Temple's inequality for the quantum Fredrickson–Andersen model on two triangles that share a side

The bonds ⟨ij⟩ are 1–2, 1–3, 2–3, 2–4, 3–4. Each site is 0 or 1 (excited, at energy δ), and at least one is excited. A site flips with amplitude −g times its number of excited neighbours. Enclose the lowest eigenvalue E₀ for
  (a) g = 1; δ = 2
  (b) g = 1; δ = 3
  (c) g = 1; δ = 2 on sites 1, 4 and 4 elsewhere

Bounds on energies and overlaps are rounded outwards (lower ones down, upper ones up). Percentages come from the rounded numbers as printed.

(a) No off-diagonal element is positive, so by Perron–Frobenius some ground state is nonnegative and has every symmetry. Up to the site permutations (1 4) and (2 3), the amplitudes (with their weights) are ψ₁ on 1000 (2), ψ₂ on 0100 (2), ψ₃ on 1100 (4), ψ₄ on 1001 (1), ψ₅ on 0110 (1), ψ₆ on 1110 (2), ψ₇ on 1101 (2), ψ₈ on 1111 (1). The weight w counts the configurations that share an amplitude. H is symmetric for the squared norm Σ wψ², and ⟨H⟩ = Σ wψ(Hψ)/Σ wψ². On the amplitudes, H acts as
  (Hψ)₁ = 2ψ₁ − 2ψ₃
  (Hψ)₂ = 2ψ₂ − 2ψ₃ − ψ₅
  (Hψ)₃ = −ψ₁ − ψ₂ + 4ψ₃ − 2ψ₆ − ψ₇
  (Hψ)₄ = 4ψ₄ − 4ψ₇
  (Hψ)₅ = −2ψ₂ + 4ψ₅ − 4ψ₆
  (Hψ)₆ = −4ψ₃ − 2ψ₅ + 6ψ₆ − 2ψ₈
  (Hψ)₇ = −2ψ₃ − 2ψ₄ + 6ψ₇ − 3ψ₈
  (Hψ)₈ = −4ψ₆ − 6ψ₇ + 8ψ₈

Delete row and column 6. What is left maps (3, 4, 3, 4, 2, 4, 3) to (0, 0, 1, 0, 0, 1, 0), so none of its levels is below the smallest entry-by-entry ratio of the second vector to the first (Barta). By interlacing, the second level of these equations is at least β = 0. Then ⟨(H − E₀)(H − β)⟩ ≥ 0 gives E₀ ≥ ⟨H⟩ − σ²/(β − ⟨H⟩), for a state of variance σ² with ⟨H⟩ < β (Temple), while E₀ ≤ ⟨H⟩.

ψ = (2, 3, 3, 2, 4, 4, 3, 3) has Hψ = (−2, −4, −4, −4, −6, −2, −1, −10), and
  ⟨ψ|ψ⟩ = 8 + 18 + 36 + 4 + 16 + 32 + 18 + 9 = 141
  ⟨ψ|Hψ⟩ = −8 − 24 − 48 − 8 − 24 − 16 − 6 − 30 = −164
  ⟨Hψ|Hψ⟩ = 8 + 32 + 64 + 16 + 36 + 8 + 2 + 100 = 266
So ⟨H⟩ = −164/141 ≤ −1.1631 and σ² = 266/141 − (164/141)² ≈ 0.5337. In terms of the three sums, Temple's bound is (β⟨ψ|Hψ⟩ − ⟨Hψ|Hψ⟩)/(β⟨ψ|ψ⟩ − ⟨ψ|Hψ⟩), so E₀ ≥ [−266]/[164] = −133/82 ≥ −1.6220.

ψ = (6, 11, 10, 8, 14, 13, 10, 12) has Hψ = (−8, −12, −13, −8, −18, −14, −12, −16), and
  ⟨ψ|ψ⟩ = 72 + 242 + 400 + 64 + 196 + 338 + 200 + 144 = 1656
  ⟨ψ|Hψ⟩ = −96 − 264 − 520 − 64 − 252 − 364 − 240 − 192 = −1992
  ⟨Hψ|Hψ⟩ = 128 + 288 + 676 + 64 + 324 + 392 + 288 + 256 = 2416
So ⟨H⟩ = −1992/1656 = −83/69 ≤ −1.2028 and σ² = 2416/1656 − (1992/1656)² ≈ 0.0120. Then E₀ ≥ [−2416]/[1992] = −302/249 ≥ −1.2129. This state's squared overlap with the ground state is at least (β − ⟨H⟩)/(β − E₀) (Eckart), and so by the lower bound at least 0.991.

Hence −1.2129 ≤ E₀ ≤ −1.2028, a gap of 0.32% of the trial energy's depth below the best unsymmetrized configuration (at 2). Numerically (uncertified) E₀ ≈ −1.20465, so the lower bound has 82% of the slack.

(b) Now
  (Hψ)₁ = 3ψ₁ − 2ψ₃
  (Hψ)₂ = 3ψ₂ − 2ψ₃ − ψ₅
  (Hψ)₃ = −ψ₁ − ψ₂ + 6ψ₃ − 2ψ₆ − ψ₇
  (Hψ)₄ = 6ψ₄ − 4ψ₇
  (Hψ)₅ = −2ψ₂ + 6ψ₅ − 4ψ₆
  (Hψ)₆ = −4ψ₃ − 2ψ₅ + 9ψ₆ − 2ψ₈
  (Hψ)₇ = −2ψ₃ − 2ψ₄ + 9ψ₇ − 3ψ₈
  (Hψ)₈ = −4ψ₆ − 6ψ₇ + 12ψ₈

Delete row and column 3. What is left maps (1, 2, 1, 2, 1, 1, 1) to (3, 4, 2, 4, 3, 4, 2), so β = 2.

ψ = (2, 3, 2, 1, 3, 2, 1, 1) has Hψ = (2, 2, 2, 2, 4, 2, 0, −2), and
  ⟨ψ|ψ⟩ = 8 + 18 + 16 + 1 + 9 + 8 + 2 + 1 = 63
  ⟨ψ|Hψ⟩ = 8 + 12 + 16 + 2 + 12 + 8 − 2 = 56
  ⟨Hψ|Hψ⟩ = 8 + 8 + 16 + 4 + 16 + 8 + 4 = 64
So ⟨H⟩ = 56/63 = 8/9 ≤ 0.8889 and σ² = 64/63 − (56/63)² ≈ 0.2257. Then E₀ ≥ [2·56 − 64]/[2·63 − 56] = 24/35 ≥ 0.6857.

ψ = (9, 16, 10, 5, 14, 10, 6, 7) has Hψ = (7, 14, 9, 6, 12, 8, 3, 8), and
  ⟨ψ|ψ⟩ = 162 + 512 + 400 + 25 + 196 + 200 + 72 + 49 = 1616
  ⟨ψ|Hψ⟩ = 126 + 448 + 360 + 30 + 168 + 160 + 36 + 56 = 1384
  ⟨Hψ|Hψ⟩ = 98 + 392 + 324 + 36 + 144 + 128 + 18 + 64 = 1204
So ⟨H⟩ = 1384/1616 = 173/202 ≤ 0.8565 and σ² = 1204/1616 − (1384/1616)² ≈ 0.0116. Then E₀ ≥ [2·1384 − 1204]/[2·1616 − 1384] = 391/462 ≥ 0.8463. This state's squared overlap with the ground state is at least 0.991.

Hence 0.8463 ≤ E₀ ≤ 0.8565, a gap of 0.48% of the trial energy's depth below the best unsymmetrized configuration (at 3). Numerically E₀ ≈ 0.8553, so the lower bound has 88% of the slack.

(c) Now
  (Hψ)₁ = 2ψ₁ − 2ψ₃
  (Hψ)₂ = 4ψ₂ − 2ψ₃ − ψ₅
  (Hψ)₃ = −ψ₁ − ψ₂ + 6ψ₃ − 2ψ₆ − ψ₇
  (Hψ)₄ = 4ψ₄ − 4ψ₇
  (Hψ)₅ = −2ψ₂ + 8ψ₅ − 4ψ₆
  (Hψ)₆ = −4ψ₃ − 2ψ₅ + 10ψ₆ − 2ψ₈
  (Hψ)₇ = −2ψ₃ − 2ψ₄ + 8ψ₇ − 3ψ₈
  (Hψ)₈ = −4ψ₆ − 6ψ₇ + 12ψ₈

Delete row and column 3. What is left maps (1, 1, 5, 1, 1, 3, 3) to (2, 3, 8, 2, 2, 5, 14), so β = 8/5.

ψ = (2, 1, 1, 1, 1, 1, 1, 1) has Hψ = (2, 1, 0, 0, 2, 2, 1, 2), and
  ⟨ψ|ψ⟩ = 8 + 2 + 4 + 1 + 1 + 2 + 2 + 1 = 21
  ⟨ψ|Hψ⟩ = 8 + 2 + 2 + 4 + 2 + 2 = 20
  ⟨Hψ|Hψ⟩ = 8 + 2 + 4 + 8 + 2 + 4 = 28
So ⟨H⟩ = 20/21 ≤ 0.9524 and σ² = 28/21 − (20/21)² ≈ 0.4263. Then E₀ ≥ [(8/5)·20 − 28]/[(8/5)·21 − 20] = 5/17 ≥ 0.2941.

ψ = (16, 8, 9, 11, 6, 7, 9, 7) has Hψ = (14, 8, 7, 8, 4, 8, 11, 2), and
  ⟨ψ|ψ⟩ = 512 + 128 + 324 + 121 + 36 + 98 + 162 + 49 = 1430
  ⟨ψ|Hψ⟩ = 448 + 128 + 252 + 88 + 24 + 112 + 198 + 14 = 1264
  ⟨Hψ|Hψ⟩ = 392 + 128 + 196 + 64 + 16 + 128 + 242 + 4 = 1170
So ⟨H⟩ = 1264/1430 = 632/715 ≤ 0.8840 and σ² = 1170/1430 − (1264/1430)² ≈ 0.0369. Then E₀ ≥ [(8/5)·1264 − 1170]/[(8/5)·1430 − 1264] = 2131/2560 ≥ 0.8324. This state's squared overlap with the ground state is at least 0.932.

Hence 0.8324 ≤ E₀ ≤ 0.8840, a gap of 4.6% of the trial energy's depth below the best unsymmetrized configuration (at 2). Numerically E₀ ≈ 0.8811, so the lower bound has 94% of the slack.